Choosing N-representability conditions beyond P, Q and G: 5 electrons in 7 orbitals of LiSi at 2.10 Å

LiSi, with its nuclei 2.10 Å apart along z. We keep 5 electrons in 7 localized ROHF/cc-pVDZ orbitals of the quartet, and freeze the other 12. Filled in the mean field: 1 = σ(Li–Si). Half filled: 2 = pz(Si), 3 = πx(Li–Si), 4 = πy(Li–Si). Empty: 5 = πx*(Li–Si), 6 = πy*(Li–Si), 7 = σ*(Li–Si).

H = Σ h_pq E_pq + ½ Σ (pq|rs)(E_pq E_rs − δ_qr E_ps), where E_pq = a_p†a_q + b_p†b_q, and a and b annihilate up and down electrons. Our bounds are for this finite model, defined by these rounded integrals, with h_pq = h_qp, (pq|rs) = (qp|rs) = (rs|pq) and all others zero. Repulsion integrals under 4 were replaced by their mean field. All energies are in millihartree.
h11 = −1843, h22 = −1479, h33 = −1425, h44 = −1425, h55 = −876, h66 = −876, h77 = −951, h12 = 3, h17 = 204, h27 = −42, h35 = 180, h46 = 180
(11|11) = 402, (11|22) = 352, (11|33) = 341, (11|44) = 341, (11|55) = 214, (11|66) = 214, (11|77) = 258, (22|22) = 352, (22|33) = 300, (22|44) = 300, (22|55) = 200, (22|66) = 200, (22|77) = 233, (33|33) = 324, (33|44) = 290, (33|55) = 208, (33|66) = 195, (33|77) = 234, (44|44) = 324, (44|55) = 195, (44|66) = 208, (44|77) = 234, (55|55) = 207, (55|66) = 188, (55|77) = 187, (66|66) = 207, (66|77) = 187, (77|77) = 206
(12|12) = 77, (13|13) = 69, (14|14) = 69, (15|15) = 13, (16|16) = 13, (17|17) = 32, (23|23) = 20, (24|24) = 20, (25|25) = 11, (26|26) = 11, (27|27) = 16, (34|34) = 17, (35|35) = 33, (36|36) = 4, (37|37) = 15, (45|45) = 4, (46|46) = 33, (47|47) = 15, (56|56) = 10, (57|57) = 20, (67|67) = 20
(11|12) = −14, (11|17) = −68, (11|27) = 16, (11|35) = −59, (11|46) = −59, (22|12) = 19, (22|17) = −42, (22|27) = 17, (22|35) = −48, (22|46) = −48, (33|12) = −4, (33|17) = −45, (33|27) = 7, (33|35) = −50, (33|46) = −42, (44|12) = −4, (44|17) = −45, (44|27) = 7, (44|35) = −42, (44|46) = −50, (55|12) = −19, (55|17) = −11, (55|27) = −13, (66|12) = −19, (66|17) = −11, (66|27) = −13, (77|12) = −22, (77|17) = −26, (77|35) = −15, (77|46) = −15
(12|17) = 8, (12|27) = 9, (12|35) = −22, (12|46) = −22, (13|15) = −22, (13|25) = −18, (13|57) = 24, (14|16) = −22, (14|26) = −18, (14|67) = 24, (15|23) = −8, (15|25) = 4, (15|37) = 7, (16|24) = −8, (16|26) = 4, (16|47) = 7, (17|27) = −11, (17|35) = 21, (17|46) = 21, (23|57) = −7, (24|67) = −7, (25|37) = −6, (25|57) = −11, (26|47) = −6, (26|67) = −11, (27|35) = −14, (27|46) = −14, (34|36) = −4, (34|45) = −4, (34|56) = 7, (35|46) = 25, (36|45) = 4, (37|57) = 7, (47|67) = 7

How cheaply can we bound the energy E of the lowest quartet to within 0.2? The variational 2-RDM (two-electron reduced density matrix) lower bound, or bootstrap, is a semidefinite program. Its unknowns are the one- and two-body moments (expectation values), and it minimizes ⟨H⟩ under conditions that the true state meets. The moments that it finds, the minimizer, need not be those of any state. They can be taken real, and averaged over spin rotations and the changes of orbitals' signs that leave H unchanged. For an open shell, averaging over rotations makes the program smaller but the bound weaker. We start with the sum rules ⟨N⟩ = 5, ⟨E_pq N⟩ = 5⟨E_pq⟩ and ⟨S²⟩ = 15/4, and with ⟨O†O⟩ ≥ 0 for every O that removes two electrons (the P condition), adds two (Q) or moves one (G). At each step we try further conditions, going on to larger ones, up to a limit, if none gains much. We shortlist them by their results, and from that list keep the cheapest that meets the target, or else the cheapest that gains at least nine tenths as much as the best.

For orbital 1, say, n1 = E11, m1 = 2 − n1, q1 = n1 − 1, S1 is its spin, and z1 and s1 project on zero and single occupation. A configuration lists the number of electrons in each orbital. The upper bound comes from a trial state, here the lowest quartet eigenvector, at −4937.101. Its main configurations, with their weights rounded down, are 2111000 97.9%, 2100110 0.25%, 1201100 0.22%, 1210010 0.22%, 2101100 0.16%, 2110010 0.16%. Numbers are computed in floating point unless they are called proved. Proved bounds are rounded outwards. Unproved energies and gains can be off by 1 in their last digit, as we round them so that they add up. Working uses the printed numbers, an expectation value given without working uses the unrounded moments, and a 0 may be a small number rounded.

Step 1. P, Q and G give −4942.877, which leaves a gap of 5.776. We show a few of the moments, rounded, in units of 10⁻⁴. We mostly pick ones that differ a lot from the trial state's, or that a test below depends on.
moment | meaning | trial state | minimizer
m1 | holes in σ(Li–Si) | 174 | 313
z1 | σ(Li–Si) empty | 33 | 127
m1q3 | holes in σ(Li–Si) times excess electrons in πx(Li–Si) | −7 | −19
S1·S2 | spin correlation of σ(Li–Si) and pz(Si) | 1 | 24
S3·S5 | spin correlation of πx(Li–Si) and πx*(Li–Si) | 0 | −50
E31² | a pair from σ(Li–Si) to πx(Li–Si) | −28 | −123
E53E64 | electrons from πx(Li–Si) to πx*(Li–Si) and from πy(Li–Si) to πy*(Li–Si) | −495 | −1009
Against the trial state, the minimizer changes the terms of H that move no electrons by +9.22. Among the others, it saves most on moving two electrons from πx(Li–Si) and πy(Li–Si) to πx*(Li–Si) and πy*(Li–Si) (−2.17), then an electron from πx(Li–Si) to πx*(Li–Si) (−1.37), then an electron from πy(Li–Si) to πy*(Li–Si) (−1.37).

To find the numbered tests, we scan thousands of simple inequalities at the minimizer, and pick a few that it breaks, favouring short ones with a large estimated gain.

(1) An orbital that is empty or doubly occupied acts as a spin ½ (Anderson's pseudospin), which adding a pair flips. W = ¼[(n1 − 1)(n3 − 1) − (E13² + E31²)] is a product of the pseudospins of σ(Li–Si) and πx(Li–Si). It is ¼ or −¾ if neither is singly occupied, and otherwise 0. So W ≤ ¼(1 − s3).
⟨¼(1 − s3) − W⟩ = ⟨¼ − ¼ q3 − ¼ s3 + ¼ m1q3 + ½ E31²⟩ = 2500 − ¼(−99) − ¼(9894) + ¼(−19) + ½(−123) = −15, which is impossible. The trial state gives 25.4. Mixing in 15/40.4 ≈ 37% of the trial state would repair it, so alone it can close at most that much of the gap.

(2) While σ(Li–Si) holds one electron, the other orbitals have spin 1 or 2, to make 3/2 in all. Then S1·S = ½(S² + S1² − (S − S1)²) is 5/4 or −¾. So S1·S ≤ (5/4) s1.
⟨S1·S⟩ = ⟨¾ s1 + S1·S2 + S1·S3 + S1·S4 + S1·S5 + S1·S6 + S1·S7⟩ = ¾(59) + 24 + 34 + 34 + 17 + 17 + (−17) ≈ 153
⟨(5/4) s1 − S1·S⟩ = (5/4)(59) − 153 ≈ −79, which is impossible. The trial state gives 20.9.

(3) The spin of πy(Li–Si) can couple to σ(Li–Si) only while that holds one electron, and S1·S4 is −¾ in a singlet and ¼ in a triplet. So S1·S4 ≤ ¼ s1.
⟨¼ s1 − S1·S4⟩ = ¼(59) − 34 = −19.25, which is impossible. The trial state gives 15.2. So alone it can close at most 19.25/34.45 ≈ 56% of the gap.

Erdahl's T1 condition is ⟨O†O + OO†⟩ ≥ 0 for any sum O of products of three annihilators. The three-body terms cancel. T2 is like T1, but for products of a creator followed by two annihilators. Braces limit O to some orbitals. Three sets in braces give the orbitals for each of O's three factors. We can ask that a few orbitals have a positive reduced density matrix, with only the electron numbers and spins that the other orbitals can complete. Its higher moments are new unknowns, shared with any other condition on those orbitals.
A condition's cost is its number of Lagrange multipliers: one for an equation or inequality, and r(r + 1)/2 for each spin block with r rows, which makes 3724 for P, Q and G. Its least eigenvalue is that of its matrix at the current minimizer, in the moments' units, with a row for each distinct product of operators. Its gain is the rise in the bound when we add it and solve again. A density matrix has a row for each allowed state. Higher moments are chosen to make the least eigenvalue as large as possible, even where kept conditions share them.
To search for good orbitals for a type of condition, we estimate the gains of many choices, solve with up to three of the most promising, and list the best. Other candidates may just take the orbitals of a numbered test. In all we solve with 18 conditions, and list 10.
condition | cost | least eigenvalue | gain
(3) alone | 1 | – | 0.025
(1) alone | 1 | – | 0.012
(2) for every choice of orbitals | 7 | – | 0.253
density matrix of {1,3} | 14 | −11 | 0.121
(3) for every choice of orbitals | 42 | – | 0.105
density matrix of {1,2,7} | 77 | −8.3 | 0.720
T1 on {1,2,4,6} | 220 | −57 | 0.199
density matrices of {1,2,3}, {1,2,4} and {1,2,7} | 231 | −8.3 | 1.373
T2 on {1,2,7} | 423 | −74 | 0.473
T1 on {1,2,3}{1,2,3,5}{1,2,3,7} | 583 | −56 | 0.331
We keep the density matrices of {1,2,3}, {1,2,4} and {1,2,7}, and the gap falls to 4.403.

Step 2.
moment | meaning | trial state | minimizer
z1 | σ(Li–Si) empty | 33 | 90
S1·S5 | spin correlation of σ(Li–Si) and πx*(Li–Si) | 13 | 26
S3·S5 | spin correlation of πx(Li–Si) and πx*(Li–Si) | 0 | −33
S4·S6 | spin correlation of πy(Li–Si) and πy*(Li–Si) | 0 | −33
E53E64 | electrons from πx(Li–Si) to πx*(Li–Si) and from πy(Li–Si) to πy*(Li–Si) | −495 | −886

(4) The spin of πx*(Li–Si) can couple to σ(Li–Si) only while that holds one electron. So S1·S5 ≤ ¼ s1.
⟨¼ s1 − S1·S5⟩ = ¼(83) − 26 = −5.25, which is impossible. The trial state gives 14.5.

Doublet or quartet limits O to that spin.
We solve with 15 conditions, and list 7.
condition | cost | least eigenvalue | gain
density matrix of {1,5} | 14 | −2.8 | 0.018
density matrix of {1,2,7} | 77 | 0 | 0.000
T1 on {1,2,4,6} | 220 | −31 | 0.114
T2 on {3,4,6} | 423 | −11 | 0.014
density matrix of {1,2,4,6} | 437 | −4.8 | 1.436
doublet T1 on {2,3,4}{2,3,4}{1,2,5,6} | 561 | −43 | 0.274
T1 on {2,3,4}{2,3,4}{1,2,5,6} | 616 | −43 | 0.274
The last addition has cut the gain of the density matrix of {1,2,7} from 0.720 to 0.000. We keep the density matrix of {1,2,4,6}, and the gap falls to 2.967.

Step 3.
moment | meaning | trial state | minimizer
m1 | holes in σ(Li–Si) | 174 | 235
S1·S5 | spin correlation of σ(Li–Si) and πx*(Li–Si) | 13 | 26
S3·S5 | spin correlation of πx(Li–Si) and πx*(Li–Si) | 0 | −23
S3·S7 | spin correlation of πx(Li–Si) and σ*(Li–Si) | 1 | 16
E21E53 | electrons from σ(Li–Si) to pz(Si) and from πx(Li–Si) to πx*(Li–Si) | 477 | 708

(5) Let T = S3 + S5, the spin of πx(Li–Si) and πx*(Li–Si), and R = S − T. They must couple to spin 3/2, so T·S = ½(S² + T² − R²) is 0 if T² = 0, and otherwise has these ranges: T² = ¾, −¾ to 5/4; T² = 2, −3/2 to 5/2. So 1 + 2 T² − 2 T·S ≥ 0.
⟨T·R⟩ = ⟨S1·S3 + S2·S3 + S3·S4 + S3·S6 + S3·S7 + S1·S5 + S2·S5 + S4·S5 + S5·S6 + S5·S7⟩ = 18 + 2464 + 2461 + 17 + 16 + 26 + 11 + 26 + 10 + (−11) = 5038
With T·S = T² + T·R, ⟨1 + 2 T² − 2 T·S⟩ = ⟨1 − 2 T·R⟩ = 10000 − 2(5038) = −76, which is impossible. The trial state gives 6.6.

The stability condition is ⟨[O†, [H, O]]⟩ ≥ 0 for every combination O of the E_pq, which keeps N and S and so can't lower the energy.
We solve with 24 conditions, and list 12.
condition | cost | least eigenvalue | gain
(5) alone | 1 | – | 0.110
(5) for every choice of orbitals | 21 | – | 0.110
density matrix of {1,3,5} | 77 | −2.5 | 0.186
T1 on {1,2,3,5} | 220 | −23 | 0.050
T2 on {1,3,7} | 423 | −4.0 | 0.003
density matrix of {1,2,3,5} | 437 | −4.8 | 1.114
doublet T1 on {1,2,3}{1,2,7}{1,3,5} | 465 | −38 | 0.202
T1 on {1,2,3}{1,2,7}{1,3,5} | 520 | −38 | 0.202
doublet T1 on {2,3,4}{2,3,4}{1,2,5,6} | 561 | −21 | 0.049
T1 on {1,2,3,5,7} | 875 | −40 | 0.230
stability condition | 1225 | – | 0.000
T1 on {1,2,7}{1,3,4}{1,2,3,4,5} | 1446 | −40 | 0.288
We keep the density matrix of {1,2,3,5}, and the gap falls to 1.853.

Step 4.
moment | meaning | trial state | minimizer
S3·S4 | spin correlation of πx(Li–Si) and πy(Li–Si) | 2454 | 2468
S3·S7 | spin correlation of πx(Li–Si) and σ*(Li–Si) | 1 | 17
S4·S6 | spin correlation of πy(Li–Si) and πy*(Li–Si) | 0 | −12
S4·S7 | spin correlation of πy(Li–Si) and σ*(Li–Si) | 1 | 17
E51E73 | electrons from σ(Li–Si) to πx*(Li–Si) and from πx(Li–Si) to σ*(Li–Si) | 82 | −96
Against the trial state, the minimizer changes the terms of H that move no electrons by +2.97. Among the others, it saves most on moving two electrons from σ(Li–Si) and πx(Li–Si) to πx*(Li–Si) and σ*(Li–Si) (−0.60), then two electrons from σ(Li–Si) and πy(Li–Si) to πy*(Li–Si) and σ*(Li–Si) (−0.60), then a pair from σ(Li–Si) to σ*(Li–Si) (−0.47).

(6) Let T = S4 + S6, the spin of πy(Li–Si) and πy*(Li–Si), and R = S − T. They must couple to spin 3/2, so T·S = ½(S² + T² − R²) is 0 if T² = 0, and otherwise has these ranges: T² = ¾, −¾ to 5/4; T² = 2, −3/2 to 5/2. So 5 T² − 3 T·S ≥ 0.
⟨T²⟩ = ⟨¾ s4 + ¾ s6 + 2 S4·S6⟩ = ¾(9885) + ¾(111) + 2(−12) = 7473
⟨T·R⟩ = ⟨S1·S4 + S2·S4 + S3·S4 + S4·S5 + S4·S7 + S1·S6 + S2·S6 + S3·S6 + S5·S6 + S6·S7⟩ = 9 + 2464 + 2468 + 22 + 17 + 12 + 9 + 22 + 7 + (−14) = 5016
With T·S = T² + T·R, ⟨5 T² − 3 T·S⟩ = ⟨2 T² − 3 T·R⟩ = 2(7473) − 3(5016) = −102, which is impossible. The trial state gives 9.8.

(7) While πx(Li–Si) holds one electron, the other orbitals have spin 1 or 2, to make 3/2 in all. Then S3·S = ½(S² + S3² − (S − S3)²) is 5/4 or −¾. So S3·S ≤ (5/4) s3.
⟨S3·S⟩ = ⟨¾ s3 + S1·S3 + S2·S3 + S3·S4 + S3·S5 + S3·S6 + S3·S7⟩ = ¾(9885) + 9 + 2464 + 2468 + (−12) + 22 + 17 ≈ 12382
⟨(5/4) s3 − S3·S⟩ = (5/4)(9885) − 12382 = −25.75, which is impossible. The trial state gives 0.1.

We solve with 24 conditions, and list 12. From a long list like this one we also drop some at random, but never the best of all.
condition | cost | least eigenvalue | gain
(6) alone | 1 | – | 0.122
(7) alone | 1 | – | 0.084
(6) for every choice of orbitals | 21 | – | 0.176
doublet T1 on {3,5}{4,6}{1,2,7} | 300 | −19 | 0.152
density matrix of {3,4,5,6} | 437 | −1.4 | 0.377
T1 on {1,7}{1,3,4,5,6}{3,4,5,6,7} | 1411 | −19 | 0.223
T1 on {1,2,7}{1,3,4}{1,2,3,4,5} | 1446 | −11 | 0.075
quartet T2 on {1,2,3,5,7}†{1,3,4,5,7}{2,3,4,5,7} | 2850 | −0.98 | 0.002
T1 on {1,2,3,4}{1,2,3,7}{1,2,4,5,6} | 3786 | −20 | 0.306
doublet T1 | 6328 | −26 | 0.580
all of T1 | 6958 | −26 | 0.580
quartet T2 on {1,3,4,5,6,7}†{1,3,4,5,6,7}{2,3,4,5,6,7} | 8001 | −2.0 | 0.011
We keep doublet T1, and the gap falls to 1.273.

Step 5.
moment | meaning | trial state | minimizer
n7 | electrons in σ*(Li–Si) | 60 | 88
s4 | πy(Li–Si) singly occupied | 9895 | 9877
S3·S7 | spin correlation of πx(Li–Si) and σ*(Li–Si) | 1 | 13
S4·S7 | spin correlation of πy(Li–Si) and σ*(Li–Si) | 1 | 13
E71² | a pair from σ(Li–Si) to σ*(Li–Si) | −586 | −695

(8) While πy(Li–Si) holds one electron, the other orbitals have spin 1 or 2, to make 3/2 in all. Then S4·S = ½(S² + S4² − (S − S4)²) is 5/4 or −¾. So S4·S ≤ (5/4) s4.
⟨S4·S⟩ = ⟨¾ s4 + S1·S4 + S2·S4 + S3·S4 + S4·S5 + S4·S6 + S4·S7⟩ = ¾(9877) + 8 + 2465 + 2450 + 21 + (−6) + 13 ≈ 12359
⟨(5/4) s4 − S4·S⟩ = (5/4)(9877) − 12359 = −12.75, which is impossible. The trial state gives 0.1.

T2′ extends T2 by letting each of its two squares add its own single annihilators, on any of the same orbitals, to O.
We solve with 8 conditions, and list 7.
condition | cost | least eigenvalue | gain
(8) alone | 1 | – | 0.043
(8) for every choice of orbitals | 7 | – | 0.114
density matrices of {1,3,4}, {1,3,6}, {1,3,7} and {1,4,5} | 308 | −0.44 | 0.029
density matrix of {3,4,5,6} | 437 | −0.43 | 0.203
all of T1 | 6958 | 0 | 0.000
T2′ on {1,2,4,5,6,7}†{1,2,3,4}{1,2,4,5,6} | 23670 | −16 | 0.330
all of T2 | 69874 | −18 | 0.817
We keep all of T2, and the gap falls to 0.456.

We stop here, as the conditions have grown too costly.

These five additions cost 77307, and fall short of the target. Leaving out each addition in turn would lose 0.019, 0.029, 0.029, 0.012 and 0.817. For comparison, P, Q and G would leave 2.779 with all of T1 at a cost of 6958, or 0.186 with all of T2′ at a cost of 74781.

For the member of the multiplet with Sz = S, which S₊ annihilates, instead of the average over rotations, P, Q and G alone would cost 10675 and leave an energy gap of 0.085.

For the conditions that we kept, the Lagrange multipliers write H as a constant plus terms with nonnegative expectation values (a sum-of-squares certificate, too long to print). Rounding them and the trial state, checking in exact arithmetic and rounding the result outwards proves −4937.558 ≤ E ≤ −4937.101.
Evaluating the certificate in the trial state shows where the remaining gap is, rounded so as to add up: 0.034 in P, 0.018 in Q, 0.031 in G, 0.006 in the density matrices of {1,2,3}, {1,2,4} and {1,2,7}, 0.008 in the density matrix of {1,2,4,6}, 0.008 in the density matrix of {1,2,3,5}, 0.012 in doublet T1 and 0.339 in all of T2.